Bounds on the magnetization curve of the spin-1 Heisenberg antiferromagnet on a modulated square-octagon lattice, J = (1, 3/4, 1/4)

Spins 1 sit on an infinite square-octagon lattice with a periodic pattern of couplings. Its 2D cell has eight sites (A1 to A4, B1 to B4), and B2(0,1) is B2 shifted by (0,1) cells. Each cell's twelve bonds form three symmetry classes:
class 1, J₁ = 1: A1–A2, A1–A4, A2–A3, A3–A4 (making squares)
class 2, J₂ = 3/4: B1–B2, B1–B3, B2–B4, B3–B4 (making squares)
class 3, J₃ = 1/4: A1–B1, A2–B2(0,1), A3–B4(1,1), A4–B3(1,0) (making dimers)
H = Σ J Sᵢ·Sⱼ − h Σ Sᶻᵢ counts each bond once, with ħ = 1. Bound the ground-state energy per site e at every h ≥ 0, and the field h* at which all spins become polarized.

Decimal bounds and ranges are rounded outwards (lower ends down, upper ends up). Gaps come from the rounded bounds.

Let c₁, c₂, c₃ be the mean of ⟨S·S⟩ over each class, and m that of ⟨Sᶻ⟩, which by site letter is m = (1/2)m(A) + (1/2)m(B). Then e = (1/2)c₁ + (3/8)c₂ + (1/8)c₃ − hm. A piece with total spin T has Tᶻ ≤ T, so any rising line under its levels, plotted against T, is an operator inequality in Tᶻ. Averaged over the piece's symmetry copies, it holds for these means in any state. S₁, S₂, … are a piece's spins as listed, and a sum of spins shares its letter with its quantum number.

The bond A1–A2 has levels −2, −1, 1 at T = 0, 1, 2, so c₁ ≥ max[−2, 2m(A) − 2, 4m(A) − 3].
The bond B1–B2 likewise gives c₂ ≥ max[−2, 2m(B) − 2, 4m(B) − 3].
The bond A1–B1 likewise gives c₃ ≥ max[−2, m(A) + m(B) − 2, 2m(A) + 2m(B) − 3].
(a) On the square {A1, A3, A2, A4} (opposite corners first), K = S₁+S₂, L = S₃+S₄ and T = K+L give K·L = (1/2)T(T+1) − (1/2)L(L+1) − (1/2)K(K+1). Its lowest level for each T is −6, −5, −3, 0, 4 at T = 0, 1, 2, 3, 4, and Tᶻ averages to 4m(A). So
  4c₁ ≥ max[−6, 4m(A) − 6, 8m(A) − 7, 12m(A) − 9, 16m(A) − 12].
(b) The square {B1, B4, B2, B3} (opposite corners first) has the levels of (a), and Tᶻ averages to 4m(B). So
  4c₂ ≥ max[−6, 4m(B) − 6, 8m(B) − 7, 12m(B) − 9, 16m(B) − 12].
(c) On the three-arm star {A1, A2, A4, B1}, K = S₂+S₃+S₄ and T = S₁+K give S₁·K = (1/2)T(T+1) − (1/2)K(K+1) − 1. Its lowest level for each T is −2, −3, −4, −1, 3 at T = 0, 1, 2, 3, 4, and Tᶻ averages to 3m(A) + m(B). So
  2c₁ + c₃ ≥ max[−4, 9m(A) + 3m(B) − 10, 12m(A) + 4m(B) − 13].

Minimizing e under these, with c₁ ≤ 1, c₂ ≤ 1, c₃ ≤ 1, |m(A)| ≤ 1 and |m(B)| ≤ 1, gives a broken line:
h | optimal c₁, c₂, c₃ | optimal m(A), m(B) | e ≥
0 to 1/2 | −3/2, −3/2, −1 | 0, 0 | −23/16
1/2 to 3/4 | −5/4, −3/2, −3/2 | 1/4, 0 | −11/8 − (1/8)h
3/4 to 7/4 | −5/4, −5/4, −3/2 | 1/4, 1/4 | −41/32 − (1/4)h
7/4 to 9/4 | −5/4, −3/4, −5/4 | 1/4, 1/2 | −17/16 − (3/8)h
9/4 to 11/4 | −3/4, −3/4, −1 | 1/2, 1/2 | −25/32 − (1/2)h
11/4 to 7/2 | −3/4, 0, −1/2 | 1/2, 3/4 | −7/16 − (5/8)h
7/2 to 9/2 | 0, 1, 1/2 | 3/4, 1 | 7/16 − (7/8)h
above 9/2 | 1, 1, 1 | 1, 1 | 1 − h
As e is concave in h, and its slope is at least −1, only the corners need proof, each by a positive combination of the inequalities. For example:
  h = 0: e = (1/4)c₁ + (3/8)c₂ + (1/8)(2c₁ + c₃) ≥ −3/8 − 9/16 − 1/2 = −23/16
  h = 9/4: e = (1/8)(c₃ − m(A) − m(B)) + (1/2)(c₁ − 2m(A)) + (1/8)(c₂ − 2m(B)) + (1/4)(c₂ − 3m(B)) ≥ −1/4 − 7/8 − 7/32 − 9/16 = −61/32
  h = 9/2: e = (1/2)(−m(B)) + (1/2)(c₁ − 4m(A)) + (3/8)(c₂ − 4m(B)) + (1/8)(c₃ − 2m(A) − 2m(B)) ≥ −1/2 − 3/2 − 9/8 − 3/8 = −7/2

Trial states give upper bounds. In the cone state the spins have azimuth 0° at A1, 180° at A2, 0° at A3, 180° at A4, 180° at B1, 0° at B2, 0° at B3, 180° at B4 in every cell, and one polar angle θ. So e ≤ −sin²θ + cos²θ − h cos θ, which is least at cos θ = (1/4)h, up to 1.
State 1 has A1, A3, B2 and B3 down and the rest up: c₁ = −1, c₂ = −1, c₃ = −1 and m = 0, so e ≤ −1.
State 2 has each class-1 square at its lowest level with T = Tᶻ = 2, shared equally by its sites, and the other spins up: c₁ = −3/4, c₂ = 1, c₃ = 1/2 and m = 3/4, so e ≤ 1/16 − (3/4)h.
State 3 has each class-1 square at its lowest level with T = Tᶻ = 3, shared equally by its sites, and the other spins up: c₁ = 0, c₂ = 1, c₃ = 3/4 and m = 7/8, so e ≤ 15/32 − (7/8)h.
State 4 has all spins up: c₁ = 1, c₂ = 1, c₃ = 1 and m = 1, so e ≤ 1 − h.

The pieces are added one at a time below. Gaps are relative to 1.000, the size of the trial energy at h = 0. The last column is what the inequalities allow once e is at most the trial energy, before that is rounded.
h | e ≥ from bonds | with (a) | with (b) | with (c) | e ≤ | gap | m over its saturated value
0 | −2.000 | −1.750 | −1.563 | −1.438 | −1.000 (state 1) | 44% | ≤ 0.41
1 | −2.000 | −1.750 | −1.563 | −1.532 | −1.125 (cone) | 41% | ≤ 0.59
2 | −2.063 | −1.907 | −1.813 | −1.813 | −1.500 (cone) | 31% | 0.04 to 0.75
3 | −2.500 | −2.375 | −2.313 | −2.313 | −2.187 (state 2) | 13% | 0.37 to 0.88
4 | −3.125 | −3.063 | −3.063 | −3.063 | −3.031 (state 3) | 3.2% | 0.81 to 0.94

Above h = 9/2 the lower bound equals the polarized state's energy, so h* ≤ 9/2. The cone is lower than that state up to h = 4. Small tilts εu, with u = −4, 4, −4, 4, 1, −1, −1, 1 on A1, A2, A3, A4, B1, B2, B3, B4, do better. As Σ(uᵢ − uⱼ)² is 256, 16 and 100 by class, they change a cell's energy by ε²/2 times hΣSᵢuᵢ² − ΣJSᵢSⱼ(uᵢ − uⱼ)² = 68h − 293, which is negative for h < 293/68. So 4.308 ≤ h* ≤ 4.500.